Classical spins with off-diagonal terms on the diamond lattice, with J₁, J₂ and Γ₂

The infinite diamond lattice has sites (0,0,0), (1,1,1), repeated with periods (2,2,0), (2,0,2) and (0,2,2), with metric R² = x² + y² + z². Each site has a classical unit vector S in three dimensions, and each pair of class 1 has the energy J₁ S·S′ and each pair of class 2 has the energy J₂ S·S′ − Γ₂ n_αn_β(S_αS′_β + S_βS′_α). For the separation (x, y, z) from S to S′, n is the shortest integer vector along it, and α, β are the axes on which n is not zero.

class | R² | example | pairs per site
1 | 3 | (0,0,0) to (1,1,1) | 2
2 | 8 | (0,0,0) to (2,2,0) | 6

Bound the ground-state energy per site, E₀, for (J₁, J₂, Γ₂) = (1, −2, −1), (−4, −1, −3), (−4, 3, 3) and (2, 3, −1).

Decimal bounds are rounded outwards (lower ones down, upper ones up). Gaps come from the printed bounds.

The Luttinger–Tisza method relaxes |S| = 1 on every site to ⟨|S|²⟩ = 1 on average. The energy is then a quadratic form in Fourier modes, so E₀ ≥ min λ(k), where λ is the lowest eigenvalue of Λ = ½ Σ M e^(ik·r), summed over the separations r from one sublattice to another, with M the matrix of a bond S·MS′. Here k·r = ux + vy + wz, and the sublattices are those of (0,0,0) and (1,1,1). The nonzero upper entries are
Λ(1x,1x) = Λ(1y,1y) = Λ(1z,1z) = Λ(2x,2x) = Λ(2y,2y) = Λ(2z,2z) = 2J₂(cos 2u cos 2v + cos 2u cos 2w + cos 2v cos 2w)
Λ(1x,1y) = Λ(2x,2y) = 2Γ₂ sin 2u sin 2v
Λ(1x,1z) = Λ(2x,2z) = 2Γ₂ sin 2u sin 2w
Λ(1x,2x) = Λ(1y,2y) = Λ(1z,2z) = 2J₁(cos u cos v cos w − i sin u sin v sin w)
Λ(1y,1z) = Λ(2y,2z) = 2Γ₂ sin 2v sin 2w

Symmetric points of the zone, with some exact eigenvalues, are:
k₁ = (0°, 0°, 0°): 6J₂ − 2J₁ (×3), 2J₁ + 6J₂ (×3)
k₂ = (90°, 0°, 0°): −2J₂ (×6)
k₃ = (90°, 45°, 0°): −2J₂ (×6)
k₄ = (45°, 45°, 45°): −J₁ − 2Γ₂ (×2), J₁ − 2Γ₂ (×2), 4Γ₂ − J₁, J₁ + 4Γ₂

For (1, −2, −1), the largest singular value of M is 1 in class 1 and 3 in class 2, so term by term E₀ ≥ −2·1 − 6·3 = −20.
In floating point, λ = −14, 4, 4, −5 at the symmetric points. The least found is −14, at k₁. A grid of N steps along each reciprocal period misses at most B(2π/N)²/8, where B sums bounds on Λ's second derivatives in those phases. With B = 201/8, the grids N = 8, 64, 8192 (refined only where needed, in interval arithmetic) each have the least λ = −14, and so prove E₀ ≥ −16.0, −14.031, −14.0001, in 0.5 s.
Collinear spins with periods (2,2,0), (2,0,2), (0,2,2), pointing along [0,1,0] at (0,0,0); [0,−1,0] at (1,1,1), have energies per site, coupling by coupling, of (−2, −12, 0) and E = −14. So −14.0001 ≤ E₀ ≤ −14. Relative to the size of the upper bound, the gaps were 43% (terms) and 0.00071% (Luttinger–Tisza, all from the grid and rounding).

For (−4, −1, −3), the largest singular value of M is 4 in class 1 and 4 in class 2, so term by term E₀ ≥ −2·4 − 6·4 = −32.
Here λ = −14, 2, 2, −16 at the symmetric points. The least found is −16, at k₄. With B = 63/2, the grids N = 8, 64, 8192 each have the least λ = −16, and so prove E₀ ≥ −18.5, −16.038, −16.0001, in 4 s.
Collinear spins with periods (2,0,2), (0,2,2), (2,2,−4), pointing along [−1,−1,1] at (0,0,0), (1,1,1); [1,1,−1] at (4,0,0), (5,1,1), have energies (−4, 0, −12) and E = −16. So −16.0001 ≤ E₀ ≤ −16. The gaps were 100% (terms) and 0.00063% (Luttinger–Tisza, all from the grid and rounding).

For (−4, 3, 3), the largest singular value of M is 4 in class 1 and 6 in class 2, so term by term E₀ ≥ −2·4 − 6·6 = −44.
Here λ = 10, −6, −6, −10 at the symmetric points. The least found is −34/3, at k = (54.7°, 54.7°, 0°). With B = 99/2, the grids N = 8, 64, 8192 have the least λ = −11.1366, −11.3308, −34/3, and so prove E₀ ≥ −15.0, −11.391, −11.3334, in 6 s. The eigenvector there is linearly polarized.
Collinear spins with periods (2,0,2), (0,2,2), (2,2,−4), pointing along [1,−1,0] at (0,0,0), (1,1,1); [−1,1,0] at (4,0,0), (5,1,1), have energies (−4, 0, −6) and E = −10. So −11.3334 ≤ E₀ ≤ −10. The gaps were 340% (terms) and 13% (Luttinger–Tisza).

For (2, 3, −1), the largest singular value of M is 2 in class 1 and 4 in class 2, so term by term E₀ ≥ −2·2 − 6·4 = −28.
Here λ = 14, −6, −6, −6 at the symmetric points. The least found is −7.2148, at k = (80°, 26.2°, 26.2°). With B = 141/4, the grids N = 8, 64, 8192 have the least λ = −7.0711, −7.2131, −7.2148, and so prove E₀ ≥ −9.8, −7.256, −7.2149, in 20 s. The eigenvector there is linearly polarized.
Coplanar spins, optimized in the 6-site cell with periods (2,0,2), (0,4,0), (−2,2,4) (directions not listed), have energies (−1.004802589, −4.463980581, −0.811216828) and E ≤ −6.2799. Coplanar spins at azimuth k·r + φ on the site at r (one φ for each sublattice), with k = (0°, 67.8°, 67.8°), φ = (0°, 180°), all at polar angle 90° (as whenever none is given), turning right-handedly about (0,1,−1) and averaged over a common phase, have energies (−0.5711, −5.5108, −0.4895) and E ≤ −6.5714. So −7.2149 ≤ E₀ ≤ −6.5714. The gaps were 326% (terms) and 9.8% (Luttinger–Tisza).